A donor in a prolate valley and a magnetic field

The masses along x, y and z are 1, 1 and 20. In effective atomic units H = ½(p_x + A_x)² + ½(p_y + A_y)² + 0.025p_z² − 1/r, with A = 1.5(−y, x, 0) for a field B = 3. Enclose E, the lowest level with L_z = m = −2 and odd parity under z → −z, in the 3D continuum.

Bounds are rounded outwards (lower ones down, upper ones up). Gaps and percentages come from the printed numbers.

Without the attraction the spectrum starts at E₀ = 1.5, the lowest Landau level.

Lowering every inverse mass to 0.05 and dropping the harmonic term leaves a Coulomb level with n = 4, so E ≥ −1/(2·0.05·4²) − 3 ≥ −3.6250. The kinetic energy contains 0.025(p_x² + p_y² + p_z²) and 0.475(p_x² + p_y²). Each can take part of the charge, as a Coulomb problem in 3 and 2 dimensions with n ≥ 4 and 5/2. Shares in the ratio 0.8 : 5.9375 give E ≥ −1/13.475 − 3 ≥ −3.0743. From above, the trial function r³ e^(−λr) with nℓ = 4f has ⟨H⟩ = (41/120)λ² − 0.25λ − 3 + 16.875/λ², and λ = 2.7 gives E ≤ 1.1306.

To prove E ≥ ε, show that H − ε has no negative eigenvalue. For a share t of the kinetic energy, write H − ε = [t(p² + λ²)/2 − 1/r] + W. The bracket is diagonal in the Sturmians, which are Coulomb functions with the common exponent λ and ⟨1/r⟩ = 1. Its entries are tλn − 1, with n = radial nodes + ℓ + 1, so only the first few are negative. W is a sum of squares ‖Xψ‖². Projecting each Xψ on a few Sturmians can only lower it, and leaves a finite matrix (Bazley–Fox).

Take t = 0.05, λ = 4 and ε = 0.8749, so that W = 0.475|p_x − ip_y − 1.5i(x − iy)|² + 0.05625(x² + y²) + 0.0001 in this sector, where |X|² means X†X. Drop the last term, which is positive. Let c₁ to c₈ be ψ's coefficients on (nℓ) = 4f, 5f, 6f, 6h, 7f, 7h, 8f, 8h. The bracket is nonnegative on all others, and on these it gives
  −0.2c₁² + 0.2c₃² + 0.2c₄² + 0.4c₅² + 0.4c₆² + 0.6c₇² + 0.6c₈².
Projected on n ≤ 6, the term in |p_x − ip_y − 1.5i(x − iy)|² adds
  1.701(c₁ + 1.125c₂ + 0.01654c₃ + 0.8177c₄ − 0.5055c₅ + 0.4495c₆ + 0.06915c₇ − 0.07518c₈)²
  + 0.1891(c₂ + 4.077c₃ − 1.471c₄ − 3.097c₅ + 2.978c₆ + 0.3655c₇ − 0.3973c₈)².
The term in x² + y² adds
  0.05273(c₁ − (3√2/4)c₂ + (1/2)c₃ − (√5/5)c₄ − (√30/60)c₅ + (√15/30)c₆)²
  + 0.07251(c₂ − √2 c₃ + (4√10/55)c₄ + (√15/5)c₅ − (√30/11)c₆ − 0.1557c₇ + 0.1693c₈)²
  + 0.03767(c₃ − 1.351c₅ + (2√330/75)c₇)²
  + 0.04315(c₄ − (41√3/90)c₆ + (√78/45)c₈)²
  + 0.01160(c₅ − (2√11/11)c₇)²
  + 0.02971(c₆ − (√26/13)c₈)².
The sum has the diagonal 1.55, 2.47, 3.54, 1.80, 2.77, 2.50, 0.648, 0.648. Eliminating c₈ down to c₁ gives the pivots 0.648, 0.646, 2.26, 0.891, 1.78, 0.544, 0.424, 0.025. With no negative pivots, E ≥ 0.8749.

Now every square is projected on n ≤ N + 1. The upper bound is Rayleigh–Ritz's on n ≤ N, with its own λ, and both are checked in interval arithmetic.
N | functions | λ | t | lower | upper | gap/binding | seconds, given λ
4 | 1 | 4 | 0.049 | 0.877 | 1.14 | 0.44 | 0.07
5 | 2 | 4 | 0.048 | 0.887 | 0.974 | 0.15 | 0.07
6 | 4 | 4.5 | 0.04 | 0.9010 | 0.934 | 0.055 | 0.06
8 | 9 | 5 | 0.035 | 0.90277 | 0.9062 | 0.0057 | 0.07
10 | 16 | 6 | 0.026 | 0.902913 | 0.90333 | 7.0e-4 | 0.08
13 | 30 | 6 | 0.026 | 0.9029291 | 0.902947 | 3.0e-5 | 0.07
17 | 56 | 8 | 0.016 | 0.90293056 | 0.90293090 | 5.7e-7 | 0.08
The binding energy obeys 0.59706910 ≤ E₀ − E ≤ 0.59706944, and relative gaps use its lower end. The earlier lower bounds fall short of the best upper one by 758% (heaviest mass), 666% (split charge) and 4.7% (the worked projection).

At N = 13 and ε = 0.9029291, W = 0.487|p_x − ip_y − 1.5i(x − iy)|² + 0.02925(x² + y²) + 0.012p_z² + 0.0120709. Without the term in |p_x − ip_y − 1.5i(x − iy)|², the bound is 0.44; without x² + y², the bound is 0.847; without p_z², the bound is 0.848.

Keeping only the lowest angular momenta (up to max ℓ + 1 in the projections), at N = 13 and the same λ, with t searched afresh:
max ℓ | its weight in ψ at N = 17 (uncertified) | lower | upper
3 | 0.9578 | 0.874 | 0.916
5 | 0.0388 | 0.9016 | 0.9058
7 | 0.0031 | 0.90282 | 0.90342
9 | 2.4e-4 | 0.902919 | 0.903014

The best Ritz function's moments (uncertified), with the first trial's in brackets, are ⟨1/r⟩ ≈ 0.698 (0.675), ⟨x² + y²⟩ ≈ 1.89 (2.06), ⟨z²⟩ ≈ 0.625 (1.03), ⟨p_x² + p_y²⟩ ≈ 4.77 (4.86) and ⟨p_z²⟩ ≈ 3.66 (2.43).

Varying B:
B | E₀ | binding at least | at most
0.9 | 0.45 | 0.35985 | 0.35986
2.1 | 1.05 | 0.51441 | 0.51444
3 | 1.5 | 0.59706 | 0.59707
4.2 | 2.1 | 0.68628 | 0.68631

The sector's lowest level of H + gp_z² is concave in g, and its slope is the mean ⟨p_z²⟩. So the chords between lower bounds at ±g and E ≤ 0.90293090 enclose that mean.
g | lower at g | lower at −g | mean ≥ | ≤
0.007 | 0.92631676 | 0.87422066 | 3.34 | 4.11
0.0008 | 0.90582807 | 0.89996541 | 3.621 | 3.707
0.00008 | 0.90322330 | 0.90263715 | 3.655 | 3.672